Whole electrons as constraints: HMgBr as the Mg–Br bond stretches, (8e, 8o)

The model geometry is linear, with these bond lengths in Å: Mg–Br 2.36; Mg–H 1.69. From there Mg–Br is set to r = 2.36, 4.7, 5.9 and 7.6 Å, the pieces moving rigidly. At each point H is the Coulomb Hamiltonian of 8 electrons in the 8 active orbitals of a ¹A₁ CASSCF/cc-pVDZ solution, with 20 inner orbitals (11 a₁, 1 a₂, 4 b₁, 4 b₂) kept full. This finite model is defined by its integrals in double precision, and its lower bounds say nothing about the continuum.

The active orbitals are rotated to diagonalize their Löwdin population on one side of the bond, A (Mg and H), assigned to A if that exceeds ½, and made natural within each side. At 7.6 Å, A has orbitals 1, 2 and 3 of these (C2v labels), where outer means beyond the valence shells:
1 (a₁): σ(Mg–H); H 1s 66%, Mg 3s 29%
2 (a₁): σ on Mg; Mg 3s 58%, Mg 3p 28%
3 (a₁): σ*(Mg–H); Mg 3p 64%, H 1s 19%
4 (b₁): Br 4pπ
5 (b₂): Br 4pπ
6 (a₁): Br 4pσ
7 (b₁): outer Br dπ
8 (b₂): outer Br dπ

E(r) is H's lowest singlet eigenvalue, in millihartree (mEh) from −2772.703 hartree, and the stretching energy is E(7.6 Å) − E(2.36 Å). Do the density-matrix lower bounds share out fractions of an electron, and what does it buy to forbid that?

Energy bounds are rounded outwards (lower ones down, upper ones up). The gaps and percentages that follow come from the printed numbers.

⟨H⟩ is linear in the one- and two-electron density matrices (the moments), so its minimum under conditions that every state obeys is a lower bound, here certified in interval arithmetic. The minimizing moments are called the optimum. With annihilators a, occupations n = a†a and their total N, ⟨B†B⟩ ≥ 0 for any linear combination B of monomials aa (D), a†a† (Q) or a†a (G). For aaa (T1) or a†aa (T2), the three-electron terms cancel in ⟨B†B + BB†⟩ ≥ 0. The moments are spin-invariant, and obey the sum rules ⟨X(N − 8)⟩ = ⟨XS_z⟩ = 0 for X = 1 or a†a.

A count K, meaning a sum of occupations with integer coefficients, has integer eigenvalues, so ⟨(K − j)(K − j − 1)⟩ ≥ 0 for every whole j. This cut is linear in the moments. It says that if ⟨K⟩ has the fractional part f, then K's variance is at least f(1 − f), where G only asks for 0.

Full CI gives a numerically exact trial state Ψ, and a stretching energy of 162.952 mEh. Each lower bound below is followed by its gap to the trial energy, as a share of that. N_A counts the active electrons on A, and is listed by its mean and variance (rounded and uncertified). A ! marks a variance that no state could have.
r | E ≤ | N_A in Ψ | E ≥ by DQG | its N_A | E ≥ by DQG+T1+T2 | its N_A
2.36 Å | −0.160 | 2.013, 0.014 | −4.17 (2.5%) | 2.013, 0.015 | −0.219 (0.036%) | 2.013, 0.014
4.7 Å | 156.549 | 2.517, 0.321 | 151.42 (3.1%) | 2.524, 0.316 | 156.500 (0.030%) | 2.517, 0.321
5.9 Å | 162.088 | 2.995, 0.007 | 151.09 (6.7%) | 2.902, 0.012 ! | 162.023 (0.040%) | 2.995, 0.007
7.6 Å | 162.792 | 3.000, 0.000 | 151.47 (6.9%) | 2.913, 0.007 ! | 162.534 (0.16%) | 3.000, 0.000
So at 7.6 Å, DQG shares the charge between the sides as no state or mixture of states could. (A's number of orbitals is 3 at 7.6 Å but 2 at 2.36 Å, which shifts N_A between rows by itself.)

At 7.6 Å, Ψ has the leading weights |21022100⟩ 0.977, |01222100⟩ 0.0094, |02122100⟩ 0.0031, |11122100⟩ 0.0028 (digits are occupations), and the mean occupations 1.97, 1.00, 0.03, 1.99, 1.99, 1.00, 0.01, 0.01. The DQG optimum has 1.94, 0.94, 0.03, 1.60, 1.60, 1.87, 0.01, 0.01. Another singlet lies within 1 mEh of Ψ, so a difference in occupations need not be an error. A search over coefficients 0 and ±1 now adds, at first one at a time, cuts that are violated by over 0.001 (n with no arrow counts both spins). Each line describes the optimum under the cuts above it, only the first few are shown, and a sum marked ≈ was taken before rounding. From DQG, each line's cut is the best of up to six tried, except an opening one for N_A.

From DQG, where E ≥ 151.47:
K = N_A = n₁ + n₂ + n₃ has the mean 1.943 + 0.937 + 0.034 ≈ 2.913 and, from its terms' variances and covariances, the variance 0.097 + 0.061 + 0.058 + 2(−0.042 − 0.061 − 0.002) ≈ 0.007, below 0.913×0.087 = 0.079 (in Ψ, 3.000 and 0.000). Imposing ⟨(K − 2)(K − 3)⟩ ≥ 0 gives E ≥ 154.57, with 27% of the gap closed.
K = n₁↑ + n₂↑ + n₃↑ + n₄↑ + n₅↑ + n₆↑ + n₇↓ − n₁↓ − n₂↓ − n₃↓ − n₅↓ − n₆↓ − n₇↑ has the mean 0.763 and the variance 0.170, below 0.763×0.237 = 0.181 (in Ψ, 0.997 and 0.009). Imposing ⟨K(K − 1)⟩ ≥ 0 gives E ≥ 155.01, with 31% of the gap closed so far.
K = n₁↑ + n₂↑ + n₃↑ + n₄↑ + n₅↑ + n₆↑ + n₈↓ − n₁↓ − n₂↓ − n₃↓ − n₄↓ − n₆↓ − n₈↑ has the mean 0.833 and the variance 0.126, below 0.833×0.167 = 0.139 (in Ψ, 0.997 and 0.009). Imposing ⟨K(K − 1)⟩ ≥ 0 gives E ≥ 155.54, with 36% of the gap closed so far.
K = n₄ + n₆↑ + n₇ has the mean 2.5008 and the variance 0.2412, below 0.5008×0.4992 = 0.2500 (in Ψ, 2.5000 and 0.2503). Imposing ⟨(K − 2)(K − 3)⟩ ≥ 0 gains next to nothing.
K = n₅ + n₆ + n₇↓ + n₈ − n₁ − n₂ − n₃ has the mean 0.492 and the variance 0.222, below 0.492×0.508 = 0.250 (in Ψ, 0.003 and 0.004). Imposing ⟨K(K − 1)⟩ ≥ 0 gives E ≥ 155.63, with 37% of the gap closed so far.

At 4.7 Å, the orbitals are 1 [σ(Mg–H), a₁], 2 [σ on Mg, a₁], 3 [σ*(Mg–H), a₁], 4 [Br 4pπ, b₁], 5 [Br 4pπ, b₂], 6 [Br 4pσ, a₁], 7 [outer Br dπ, b₁] and 8 [outer Br dπ, b₂], with the first 3 on A. Ψ has the leading weights |20022200⟩ 0.498, |21022100⟩ 0.431, |22022000⟩ 0.032, |00222200⟩ 0.0090, and the mean occupations 1.95, 0.52, 0.04, 1.99, 1.99, 1.48, 0.01, 0.01. The DQG optimum has 1.95, 0.53, 0.05, 1.99, 1.99, 1.48, 0.01, 0.01.

From DQG, where E ≥ 151.42:
K = n₁↑ + n₂ + n₃ + n₆ − n₄ − n₅ − n₇↑ − n₈↑ has the mean −0.9575 and the variance 0.0315, below 0.0425×0.9575 = 0.0407 (in Ψ, −0.9710 and 0.0582). Imposing ⟨K(K + 1)⟩ ≥ 0 gains next to nothing.
K = n₁ + n₂ + n₃ + n₆↓ has the mean 3.2628 and the variance 0.1898, below 0.2628×0.7372 = 0.1937 (in Ψ, 3.2571 and 0.1959). Imposing ⟨(K − 3)(K − 4)⟩ ≥ 0 gives E ≥ 151.64, with 4.3% of the gap closed so far.
K = n₁↓ + n₂ + n₃ + n₄ + n₆ + n₇ − n₅ − n₈↓ has the mean 3.0331 and the variance 0.0274, below 0.0331×0.9669 = 0.0320 (in Ψ, 3.0266 and 0.0412). Imposing ⟨(K − 3)(K − 4)⟩ ≥ 0 gains next to nothing.
K = n₁↓ + n₂ + n₃ + n₅ + n₆ + n₈ − n₄ − n₇↓ has the mean 3.0332 and the variance 0.0244, below 0.0332×0.9668 = 0.0321 (in Ψ, 3.0266 and 0.0412). Imposing ⟨(K − 3)(K − 4)⟩ ≥ 0 gains next to nothing.
K = n₄↑ + n₇↑ − n₇↓ has the mean 0.9931 and the variance 0.0054, below 0.9931×0.0069 = 0.0069 (in Ψ, 0.9952 and 0.0050). Imposing ⟨K(K − 1)⟩ ≥ 0 gives E ≥ 151.75, with 6.4% of the gap closed so far.

The lower bounds after up to 113 such cuts each (at most 12 a round), with the share of each gap that the cut for N_A alone closes, and that all of them close (– if the search found none violated by over 0.001 at the start, or there was no gap):
r | DQG and cuts | N_A alone | all cuts | DQG+T1+T2 and cuts | N_A alone | all cuts
2.36 Å | −3.79 (2.2%) | – | 9.5% | −0.219 (0.036%) | – | –
4.7 Å | 152.15 (2.7%) | – | 14% | 156.500 (0.030%) | – | –
5.9 Å | 157.35 (2.9%) | 29% (E ≥ 154.33) | 57% | 162.023 (0.040%) | – | –
7.6 Å | 157.81 (3.1%) | 27% (E ≥ 154.57) | 56% | 162.534 (0.16%) | – | –

At 7.6 Å, DQG with cuts (5.9 s, the whole search included) is still looser than DQG+T1+T2 without (1.9 s). In this orbital space the stretching energy is at least 151.47 − (−0.160) = 151.63 mEh by DQG, and at least 162.534 − (−0.160) = 162.694 by DQG+T1+T2.